Ground-state conditions that use the Hamiltonian: 6 electrons in 5 orbitals of the singlet CC[C]Cl with its C1–C2 bond stretched to 2.40 Å

The singlet C₃H₅Cl (SMILES CC[C]Cl, with its heavy atoms numbered from the left), with its C1–C2 bond stretched from 1.52 to 2.40 Å. Bond lengths in Å: C1–H6 1.09. We keep 6 electrons in 5 atom-centred combinations of RHF/6-31G orbitals, and freeze the other 34. They are 1 = sp(C1→H6), 2 = s(H6), 3 = sp(C1→C2), 4 = sp(C2→C1), 5 = sp(C3).

H = Σ h_pq E_pq + ½ Σ (pq|rs)(E_pq E_rs − δ_qr E_ps), where E_pq = a_p†a_q + b_p†b_q, and a and b annihilate up and down electrons. Our bounds are for this finite model, defined by these rounded integrals, with h_pq = h_qp, (pq|rs) = (qp|rs) = (rs|pq) and all others zero. All energies are in millihartree.
h11 = −2024, h22 = −1661, h33 = −1928, h44 = −1742, h55 = −1798, h12 = −424, h13 = −110, h14 = −6, h15 = 4, h23 = −3, h24 = −11, h34 = −90, h35 = −5, h45 = 74
(11|11) = 789, (11|22) = 490, (11|33) = 579, (11|44) = 252, (11|55) = 136, (22|22) = 823, (22|33) = 354, (22|44) = 195, (22|55) = 124, (33|33) = 617, (33|44) = 312, (33|55) = 152, (44|44) = 646, (44|55) = 256, (55|55) = 681
(12|12) = 13, (13|13) = 59, (14|14) = 1, (23|23) = 6, (34|34) = 9, (35|35) = 1, (45|45) = 2
(11|12) = 4, (11|13) = 14, (11|14) = 2, (11|15) = −1, (11|23) = 1, (11|24) = −2, (11|25) = −1, (11|34) = −20, (11|35) = −9, (11|45) = 3, (22|12) = 24, (22|13) = 4, (22|14) = 3, (22|23) = −27, (22|24) = −7, (22|25) = −3, (22|34) = −5, (22|35) = −3, (22|45) = 1, (33|12) = −13, (33|13) = 24, (33|15) = −1, (33|23) = 14, (33|25) = −1, (33|34) = −8, (33|35) = −8, (33|45) = 4, (44|12) = −2, (44|13) = 19, (44|14) = −3, (44|23) = 10, (44|34) = −8, (44|35) = −4, (44|45) = 3, (55|13) = 7, (55|14) = −1, (55|15) = 1, (55|23) = 3, (55|25) = 1, (55|34) = −4, (55|35) = −1
(12|13) = 2, (12|23) = −3, (12|34) = 1, (13|14) = −5, (13|15) = −1, (13|24) = 1, (13|34) = 3, (23|34) = 1, (24|34) = 1, (34|35) = 1

We want to raise a lower bound on the energy E of the lowest singlet by using that it is an eigenstate, and not just any state. The variational 2-RDM (two-electron reduced density matrix) lower bound, or bootstrap, is a semidefinite program. Its unknowns are the one- and two-body moments (expectation values), and it minimizes ⟨H⟩ under conditions that the true state meets. The moments that it finds, the minimizer, need not be those of any state. They can be taken real, and averaged over spin rotations. They obey the sum rules ⟨N⟩ = 6, ⟨E_pq N⟩ = 6⟨E_pq⟩ and ⟨S²⟩ = 0, with ⟨b_p†a_q S₊⟩ = 0 since S₊ = Σ a_p†b_p annihilates a singlet. The usual conditions are ⟨O†O⟩ ≥ 0 for every O that removes two electrons (the P condition), adds two (Q) or moves one (G), and each splits into a singlet and a triplet block by the spin of O. We first tried the removal, attachment and spin-flip conditions below on top of P, Q and G, with thresholds just under the exact ones, but together they closed under 1% of the gap. So, to give them more to do, we start with Q alone. At each step we try further conditions, going on to larger ones, up to a limit, if none gains much. We shortlist them by their results, and from that list keep the cheapest that gains at least three quarters as much as the best.

For orbital 1, say, α1 = a1†a1, β1 = b1†b1, α1′ = 1 − α1, n1 = E11, m1 = 2 − n1, q1 = n1 − 1, S1 is its spin, and s1 projects on single occupation. A configuration lists the number of electrons in each orbital. The upper bound comes from a trial state, here the lowest singlet eigenvector, at −7653.240. Its main configurations, with their weights rounded down, are 11112 41.2%, 20112 18.8%, 02112 10.6%, 11022 7.2%, 11202 6.0%, 20022 4.2%. Numbers are computed in floating point unless they are called proved. Proved bounds are rounded outwards. Unproved energies and gains can be off by 1 in their last digit, as we round them so that they add up. Working uses the printed numbers, an expectation value given without working uses the unrounded moments, and a 0 may be a small number rounded.

If O takes the state into sectors whose energies are all at least E + Δ, then ⟨O†[H, O]⟩ ≥ Δ⟨O†O⟩. With O a combination of single annihilators (removal) or creators (attachment), this is a matrix condition on the two-body moments, as in the extended Koopmans theorem. For spin flips, O is a combination of the a_p†b_q, and we add the same inequality for O†, which cancels the three-body terms.

We need proved thresholds Δ. The trial state proves E ≤ −7653.240, and P, Q and G prove these bounds on the neighbouring sectors, all rounded outwards.
Removing an electron gives a doublet, at least −7270.043. So removal energies are at least −7270.043 − (−7653.240) ≥ 383.
Adding an electron gives a doublet, at least −7469.767. So attachment energies are at least −7469.767 − (−7653.240) ≥ 183.
Flipping a spin gives a triplet, at least −7524.923. So spin-flip energies are at least −7524.923 − (−7653.240) ≥ 128.

Step 1. Q alone gives −8103.282, which leaves a gap of 450.042. We show a few of the moments, rounded, in units of 10⁻³. We mostly pick ones that differ a lot from the trial state's, or that a test below depends on.
moment | meaning | trial state | minimizer
q3 | excess electrons in sp(C1→C2) | −7 | 642
s2 | s(H6) singly occupied | 582 | 1173
q1q2 | excess electrons in sp(C1→H6) times excess electrons in s(H6) | −418 | −997
S1·S2 | spin correlation of sp(C1→H6) and s(H6) | −434 | 0
S2·S4 | spin correlation of s(H6) and sp(C2→C1) | 14 | −647
S3·S4 | spin correlation of sp(C1→C2) and sp(C2→C1) | −530 | −1
E45 | an electron from sp(C3) to sp(C2→C1) | −232 | −316
Against the trial state, the minimizer changes the terms of H that move no electrons by −489.34. Among the others, it saves most on moving an electron from sp(C3) to sp(C2→C1) (−15.54), then a pair from sp(C1→H6) to s(H6) (−5.19).

The largest Δ at which each condition holds in the trial state is 407 for removal, 189 for attachment and 132 for spin flips, and in the minimizer 206, 316 and −12. That leaves out the eigenvectors of the right-hand side's matrix with eigenvalues under 0.0001.

At each step we search separately for broken removal, attachment and spin-flip inequalities, and reserve up to two numbered tests for them in this step, and up to one in each later step, even if other kinds of test promise more. To find the other numbered tests, we scan thousands of simple inequalities at the minimizer, and pick a few that it breaks, favouring short ones with a large estimated gain.

(1) This tests the energy of flipping a spin in sp(C1→H6) and s(H6), with O = a1†b1 + a2†b2. We write out the commutator's largest terms, with the moments as plain numbers, and add the others last.
⟨[O†, [H, O]]⟩ = ⟨(40/3) E13E41 + (472/3) S1·S3 + (20/3) E43 + 16 S2·S3 − (4/3) E12E43 + (8/3) S1·S4 − 19 E31q4 + …⟩ = (40/3)(−0.728) + (472/3)(−0.0604) + (20/3)(0.7288) + 16(−0.2072) − (4/3)(1.3325) + (8/3)(−0.5354) − 19(−0.0695) + 0.23 ≈ −19.32
⟨O†O + OO†⟩ = ⟨s1 + s2 + (8/3) S1·S2⟩ = 1.997
With Δ = 128, ⟨[O†, [H, O]]⟩ − Δ⟨O†O + OO†⟩ = −19.32 − 128(1.997) ≈ −274.94, which is impossible. The trial state gives 2.96.

(2) This tests the energy of removing an electron from sp(C1→C2), with O = b3.
⟨O†[H, O]⟩ = ⟨−153.75 q3q4 + 308.5 s3 − 100 − 153.75 q4 − 100 q3 + 73.5 E43 − 175.5 q2q3 + …⟩ = −153.75(−0.9335) + 308.5(0.3579) − 100 − 153.75(−0.5782) − 100(0.6419) + 73.5(0.7288) − 175.5(0.2975) + (−4.02) ≈ 175.98
⟨O†O⟩ = ⟨½ + ½ q3⟩ = 0.8209
With Δ = 383, ⟨O†[H, O]⟩ − Δ⟨O†O⟩ = 175.98 − 383(0.8209) ≈ −138.42, which is impossible. The trial state gives 32.95. Mixing in 138.42/171.37 ≈ 81% of the trial state would repair it, so alone it can close at most that much of the gap.

Erdahl's T1 condition is ⟨O†O + OO†⟩ ≥ 0 for any sum O of products of three annihilators. The three-body terms cancel.
(3) This tests the amplitude for moving an electron from sp(C1→H6) to s(H6) with the T1 operators u = a1b1a2 and v = a1a2b2, writing (u,v) for ⟨u†v + vu†⟩.
(u,u) = ⟨α1β1α2 + α1′β1′α2′⟩ = ⟨½ − ½ s1 + ½ q1q2⟩ = 500 − ½(825) + ½(−997) = −411, which is already impossible
(v,v) = ⟨α1α2β2 + α1′α2′β2′⟩ = ⟨½ − ½ s2 + ½ q1q2⟩ = 500 − ½(1173) + ½(−997) = −585, which is already impossible
(u,v) = ⟨b2†b1 − b2†b1α1 − b2†b1α2⟩ = ⟨−½ E21n2 + ½ E21m1⟩ = −½(967) + ½(1) = −483
For O = u + v, (O,O) = −411 + (−585) + 2(−483) = −1962, which is impossible. The trial state gives 0.6.

Braces limit O to some orbitals. Three sets in braces give the orbitals for each of O's three factors. Doublet or quartet limits O to that spin.
A condition's cost is its number of Lagrange multipliers: one for an equation or inequality, and r(r + 1)/2 for each spin block with r rows, which makes 1000 for P, Q and G. Its least eigenvalue is that of its matrix at the current minimizer, in the moments' units, with a row for each distinct product of operators. Its gain is the rise in the bound when we add it and solve again.
To search for good orbitals for a type of condition, we estimate the gains of many choices, solve with up to three of the most promising, and list the best. Other candidates may just take the orbitals of a numbered test. In all we solve with 13 conditions, and list 12.
condition | cost | least eigenvalue | gain
(2) alone | 1 | – | 50.014
(1) alone | 1 | – | 300.794
doublet T1 on {1,2} | 3 | −989 | 328.463
(3) for every choice of orbitals | 10 | – | 313.684
attachment energies ≥ 183 | 15 | – | 0.000
removal energies ≥ 383 | 15 | – | 79.482
T1 on {4}{3,4}{3,5} | 16 | −984 | 349.076
triplet P | 55 | 0 | 0.000
singlet P | 120 | −983 | 414.139
spin-flip energies ≥ 128 | 325 | – | 373.881
singlet G | 325 | −1983 | 445.001
triplet G | 325 | −991 | 414.671
We keep T1 on {4}{3,4}{3,5}, and the gap falls to 100.966.

Step 2.
moment | meaning | trial state | minimizer
s2 | s(H6) singly occupied | 582 | 907
S1·S2 | spin correlation of sp(C1→H6) and s(H6) | −434 | −509
S2·S4 | spin correlation of s(H6) and sp(C2→C1) | 14 | −92
E32 | an electron from s(H6) to sp(C1→C2) | −18 | 99
E32m2 | an electron from s(H6) to sp(C1→C2), times holes in s(H6) | −15 | −319

(4) This tests the energy of flipping a spin in sp(C1→H6), s(H6) and sp(C1→C2), with O = 4 a1†b1 + 5 a2†b2 − a2†b3.
⟨[O†, [H, O]]⟩ = ⟨(2315/3) E21 + 1571.5 E31 + 2592 S1·S3 + 500.5 E32m2 + 170 s2 − 134.75 − 393.5 E31n3 + …⟩ = (2315/3)(0.9161) + 1571.5(0.1989) + 2592(0.0731) + 500.5(−0.3192) + 170(0.9071) − 134.75 − 393.5(0.3163) + (−271.56) ≈ 672.64
⟨O†O + OO†⟩ = ⟨½ + 16 s1 + 25 s2 − ½ q2q3 + (160/3) S1·S2 + ⅔ S2·S3 + (23/3) E32 − 10 E32m2 + (8/3) E32q1 + (16/3) E12E31⟩ = 9.5748
With Δ = 128, ⟨[O†, [H, O]]⟩ − Δ⟨O†O + OO†⟩ = 672.64 − 128(9.5748) ≈ −552.93, which is impossible. The trial state gives 640.55. So alone it can close at most 552.93/1193.48 ≈ 46% of the gap.

(5) The spin of s(H6) can couple to sp(C1→H6) only while that holds one electron, and S1·S2 is −¾ in a singlet and ¼ in a triplet. So S1·S2 ≥ −¾ s1.
⟨¾ s1 + S1·S2⟩ = ¾(518) + (−509) = −120.5, which is impossible. The trial state gives 1.

The stability condition is ⟨[O†, [H, O]]⟩ ≥ 0 for every combination O of the E_pq, which keeps N and S and so can't lower the energy.
We solve with 16 conditions, and list 12.
condition | cost | least eigenvalue | gain
(4) alone | 1 | – | 2.178
(5) alone | 1 | – | 15.642
attachment energies ≥ 183 | 15 | – | 0.035
removal energies ≥ 383 | 15 | – | 3.227
T1 on {1,2,3} | 37 | −578 | 66.510
doublet T1 on {2,3}{2,3}{1,3,4} | 55 | −552 | 61.640
triplet P | 55 | 0 | 0.000
singlet P | 120 | −913 | 65.063
singlet G | 325 | −1522 | 96.096
stability condition | 325 | – | 0.517
triplet G | 325 | −922 | 65.633
spin-flip energies ≥ 128 | 325 | – | 28.554
The last addition has cut the gain of removal energies ≥ 383 from 79.482 to 3.227. We keep singlet G, and the gap falls to 4.870.

Step 3. The unit is now 10⁻⁴.
moment | meaning | trial state | minimizer
S1·S2 | spin correlation of sp(C1→H6) and s(H6) | −4343 | −4482
S1·S3 | spin correlation of sp(C1→H6) and sp(C1→C2) | 160 | 295
S2·S4 | spin correlation of s(H6) and sp(C2→C1) | 142 | 265
E31² | a pair from sp(C1→H6) to sp(C1→C2) | −47 | −281
E21m1 | an electron from sp(C1→H6) to s(H6), times holes in sp(C1→H6) | 4155 | 4087

T2 is like T1, but for products of a creator followed by two annihilators.
(6) This tests the amplitude for moving an electron from sp(C1→H6) to s(H6) with the T2 operators u = b1†a1a2, v = b2†a1a2 and w = b4†a1a3.
(u,u) = ⟨α1β1′α2 + α1′β1α2′⟩ = ⟨½ s1 + ⅔ S1·S2⟩ = −4, which is already impossible
(v,v) = ⟨α1α2β2′ + α1′α2′β2⟩ = ⟨½ s2 + ⅔ S1·S2⟩ = 8
(w,w) = ⟨α1α3β4′ + α1′α3′β4⟩ = ⟨¼ + ¼ q1q3 − ¼ q1q4 − ¼ q3q4 + ⅓ S1·S3 + ⅓ S1·S4 + ⅓ S3·S4⟩ = 1184
(u,v) = ⟨b2†b1 − b2†b1α1 − b2†b1α2⟩ = ⟨−½ E21n2 + ½ E21m1⟩ = −31
(u,w) = ⟨−a2†b4†b1a3⟩ = ⟨−⅙ E21E43 − ⅓ E41E23⟩ = 139
(v,w) = ⟨−a2†b4†b2a3⟩ = ⟨−⅙ E43 − ⅙ E43q2 − ⅓ E23E42⟩ = −4
For O = 8u + 5v − w, (O,O) = 64(−4) + 25(8) + 1184 + 80(−31) − 16(139) − 10(−4) = −3536, which is impossible. The trial state gives 1030. So alone it can close at most 3536/4566 ≈ 77% of the gap.

We solve with 12 conditions, and list 10.
condition | cost | least eigenvalue | gain
(6) alone | 1 | – | 1.566
(6) with any coefficients | 6 | −40 | 1.882
attachment energies ≥ 183 | 15 | – | 0.000
removal energies ≥ 383 | 15 | – | 0.000
T1 on {2}{1,2}{1,3} | 16 | −34 | 1.781
doublet T1 on {2}{1,3}{1,2,3} | 21 | −52 | 2.425
triplet P | 55 | 0.02 | 0.000
singlet P | 120 | −258 | 1.302
spin-flip energies ≥ 128 | 325 | – | 0.616
triplet G | 325 | −116 | 2.309
We keep (6) with any coefficients, and the gap falls to 2.988.

Step 4.
moment | meaning | trial state | minimizer
s2 | s(H6) singly occupied | 5816 | 5878
S1·S3 | spin correlation of sp(C1→H6) and sp(C1→C2) | 160 | 304
S1·S4 | spin correlation of sp(C1→H6) and sp(C2→C1) | −161 | −296
S2·S3 | spin correlation of s(H6) and sp(C1→C2) | −170 | −319
E31² | a pair from sp(C1→H6) to sp(C1→C2) | −47 | −243
Against the trial state, the minimizer changes the terms of H that move no electrons by −4.81. Among the others, it saves most on moving a pair from sp(C1→H6) to sp(C1→C2) (−1.16), then an electron from sp(C1→H6) to sp(C1→C2) (−0.61).

(7) This tests the amplitude for moving an electron from s(H6) to sp(C1→C2) with the T2 operators u = b3†a1a2, v = b4†a1a2, w = b1†a2a3 and x = b3†a1a3.
(u,u) = ⟨α1α2β3′ + α1′α2′β3⟩ = ⟨¼ + ¼ q1q2 − ¼ q1q3 − ¼ q2q3 + ⅓ S1·S2 + ⅓ S1·S3 + ⅓ S2·S3⟩ = 11
(v,v) = ⟨α1α2β4′ + α1′α2′β4⟩ = ⟨¼ + ¼ q1q2 − ¼ q1q4 − ¼ q2q4 + ⅓ S1·S2 + ⅓ S1·S4 + ⅓ S2·S4⟩ = 4
(w,w) = ⟨β1′α2α3 + β1α2′α3′⟩ = ⟨¼ − ¼ q1q2 − ¼ q1q3 + ¼ q2q3 + ⅓ S1·S2 + ⅓ S1·S3 + ⅓ S2·S3⟩ = 2189
(x,x) = ⟨α1α3β3′ + α1′α3′β3⟩ = ⟨½ s3 + ⅔ S1·S3⟩ = 3948
(u,v) = ⟨b4†b3 − b4†b3α1 − b4†b3α2⟩ = ⟨−⅙ E43 − ⅓ E43q1 − ⅓ E43q2 − ⅙ E13E41 − ⅙ E23E42⟩ = 7
(u,w) = ⟨a3†b3†b1a1⟩ = ⟨½ E31²⟩ = −121
(u,x) = ⟨a3†a2α1 − a3†a2β3⟩ = ⟨⅙ E32 − ½ E32n3 + ⅙ E32q1 − ⅙ E12E31⟩ = −174
(v,w) = ⟨a3†b4†b1a1⟩ = ⟨½ E31E41⟩ = 54
(v,x) = ⟨−a3†b4†b3a2⟩ = ⟨−⅙ E42 − ⅙ E42q3 − ⅓ E32E43⟩ = 50
(w,x) = ⟨−a2†b3†b1a1⟩ = ⟨−½ E21E31⟩ = −132
For O = 19u − 15v + w + x, (O,O) = 361(11) + 225(4) + 2189 + 3948 − 570(7) + 38(−121) + 38(−174) − 30(54) − 30(50) + 2(−132) = −7576, which is impossible. The trial state gives 2504. So alone it can close at most 7576/10080 ≈ 75% of the gap.

(8) This tests the amplitude for moving a pair from s(H6) to sp(C1→C2) with the T1 operators u = a1a2b2 and v = a1a3b3.
(u,u) = ⟨α1α2β2 + α1′α2′β2′⟩ = ⟨½ − ½ s2 + ½ q1q2⟩ = 5000 − ½(5878) + ½(−4115) = 3.5
(v,v) = ⟨α1α3β3 + α1′α3′β3′⟩ = ⟨½ − ½ s3 + ½ q1q3⟩ = 5000 − ½(7491) + ½(−263) = 1123
(u,v) = ⟨a3†b3†b2a2⟩ = ⟨½ E32²⟩ = ½(−289) = −144.5
For O = 11u + v, (O,O) = 121(3.5) + 1123 + 22(−144.5) = −1632.5, which is impossible. The trial state gives 1033. So alone it can close at most 1632.5/2665.5 ≈ 61% of the gap.

We solve with 16 conditions, and list 13.
condition | cost | least eigenvalue | gain
(7) alone | 1 | – | 0.198
(8) alone | 1 | – | 0.180
(7) with any coefficients | 10 | −13 | 0.202
T1 on {1}{2,3}{2,3} | 11 | −18 | 0.305
removal energies ≥ 383 | 15 | – | 0.000
attachment energies ≥ 183 | 15 | – | 0.000
doublet T1 on {2}{1,3}{1,2,3} | 21 | −21 | 0.690
T1 on {2}{1,3}{1,2,3} | 22 | −21 | 0.690
triplet P | 55 | 0.07 | 0.000
doublet T1 on {2}{1,3}{1,2,3,4} | 55 | −25 | 1.095
singlet P | 120 | −196 | 0.972
spin-flip energies ≥ 128 | 325 | – | 0.001
triplet G | 325 | −56 | 0.594
We keep doublet T1 on {2}{1,3}{1,2,3,4}, and the gap falls to 1.893.

Step 5.
moment | meaning | trial state | minimizer
S1·S4 | spin correlation of sp(C1→H6) and sp(C2→C1) | −161 | −273
S2·S3 | spin correlation of s(H6) and sp(C1→C2) | −170 | −290
E31² | a pair from sp(C1→H6) to sp(C1→C2) | −47 | −140
E32² | a pair from s(H6) to sp(C1→C2) | −42 | −167
E31E32 | electrons from sp(C1→H6) to sp(C1→C2) and from s(H6) to sp(C1→C2) | −24 | 40

(9) This tests the amplitude for moving two electrons from sp(C1→H6) and sp(C1→C2) to s(H6) and sp(C2→C1) with the T1 operators u = a1b1a2, v = a1a2b2, w = a1a3b3 and x = a2b3a4.
(u,u) = ⟨α1β1α2 + α1′β1′α2′⟩ = ⟨½ − ½ s1 + ½ q1q2⟩ = 14
(v,v) = ⟨α1α2β2 + α1′α2′β2′⟩ = ⟨½ − ½ s2 + ½ q1q2⟩ = 5
(w,w) = ⟨α1α3β3 + α1′α3′β3′⟩ = ⟨½ − ½ s3 + ½ q1q3⟩ = 1127
(x,x) = ⟨α2β3α4 + α2′β3′α4′⟩ = ⟨¼ + ¼ q2q3 + ¼ q2q4 + ¼ q3q4 − ⅓ S2·S3 + ⅓ S2·S4 − ⅓ S3·S4⟩ = 3847
(u,v) = ⟨b2†b1 − b2†b1α1 − b2†b1α2⟩ = ⟨−½ E21n2 + ½ E21m1⟩ = −5
(u,w) = ⟨−a3†b3†b1a2⟩ = ⟨−½ E31E32⟩ = −20
(u,x) = ⟨−a4†b3†b1a1⟩ = ⟨−½ E31E41⟩ = −82
(v,w) = ⟨a3†b3†b2a2⟩ = ⟨½ E32²⟩ = −83
(v,x) = ⟨a4†b3†b2a1⟩ = ⟨⅙ E31E42 + ⅓ E41E32⟩ = 33
(w,x) = ⟨−a2†a4†a3a1⟩ = ⟨−⅙ E21E43 + ⅙ E41E23⟩ = −1968
For O = 3u + 3v + 2w + x, (O,O) = 9(14) + 9(5) + 4(1127) + 3847 + 18(−5) + 12(−20) + 6(−82) + 12(−83) + 6(33) + 4(−1968) = −966, which is impossible. The trial state gives 675. So alone it can close at most 966/1641 ≈ 59% of the gap.

We solve with 14 conditions, and list 10.
condition | cost | least eigenvalue | gain
(9) alone | 1 | – | 0.156
(9) with any coefficients | 10 | −43 | 0.242
attachment energies ≥ 183 | 15 | – | 0.000
removal energies ≥ 383 | 15 | – | 0.000
doublet T1 on {1,2,3} | 36 | −14 | 0.307
T1 on {1,2,3} | 37 | −14 | 0.307
triplet P | 55 | 0.12 | 0.000
singlet P | 120 | −161 | 1.017
spin-flip energies ≥ 128 | 325 | – | 0.013
triplet G | 325 | −59 | 0.821
The last addition has raised the gain of triplet G from 0.594 to 0.821. We keep singlet P, and the gap falls to 0.876.

How much does the threshold matter? The least spin-flip energy, from the sectors' lowest eigenvalues, is 131.9. We impose the spin-flip condition with several thresholds, valid or not.
Δ | bound at the start | with our other additions
−72 | −8103.282 | −7654.116
128 | −7729.401 | −7654.116
137 | −7724.791 | −7651.138
152 | −7717.392 | −7592.365
232 | over 100 above the trial state | over 100 above the trial state
From Δ = 137 on, a result lies above the trial state's −7653.240. So a threshold that is only guessed can give a false bound.

T2′ extends T2 by letting each of its two squares add its own single annihilators, on any of the same orbitals, to O.
Our five additions cost 522. Leaving out each addition in turn would lose 0.000, 33.406, 0.002, 1.140 and 1.017. So T1 on {4}{3,4}{3,5} could now be dropped. For comparison, P, Q and G leave 1.424 alone, or 0.003 with all of T2′.

For the conditions that we kept, the Lagrange multipliers write H as a constant plus terms with nonnegative expectation values (a sum-of-squares certificate, too long to print). Rounding them and the trial state, checking in exact arithmetic and rounding the result outwards proves −7654.117 ≤ E ≤ −7653.240.
Evaluating the certificate in the trial state shows where the remaining gap is, rounded so as to add up: 0.117 in Q, 0.343 in singlet G, 0.022 in (6) with any coefficients, 0.328 in doublet T1 on {2}{1,3}{1,2,3,4} and 0.066 in singlet P. The other condition has under 0.001.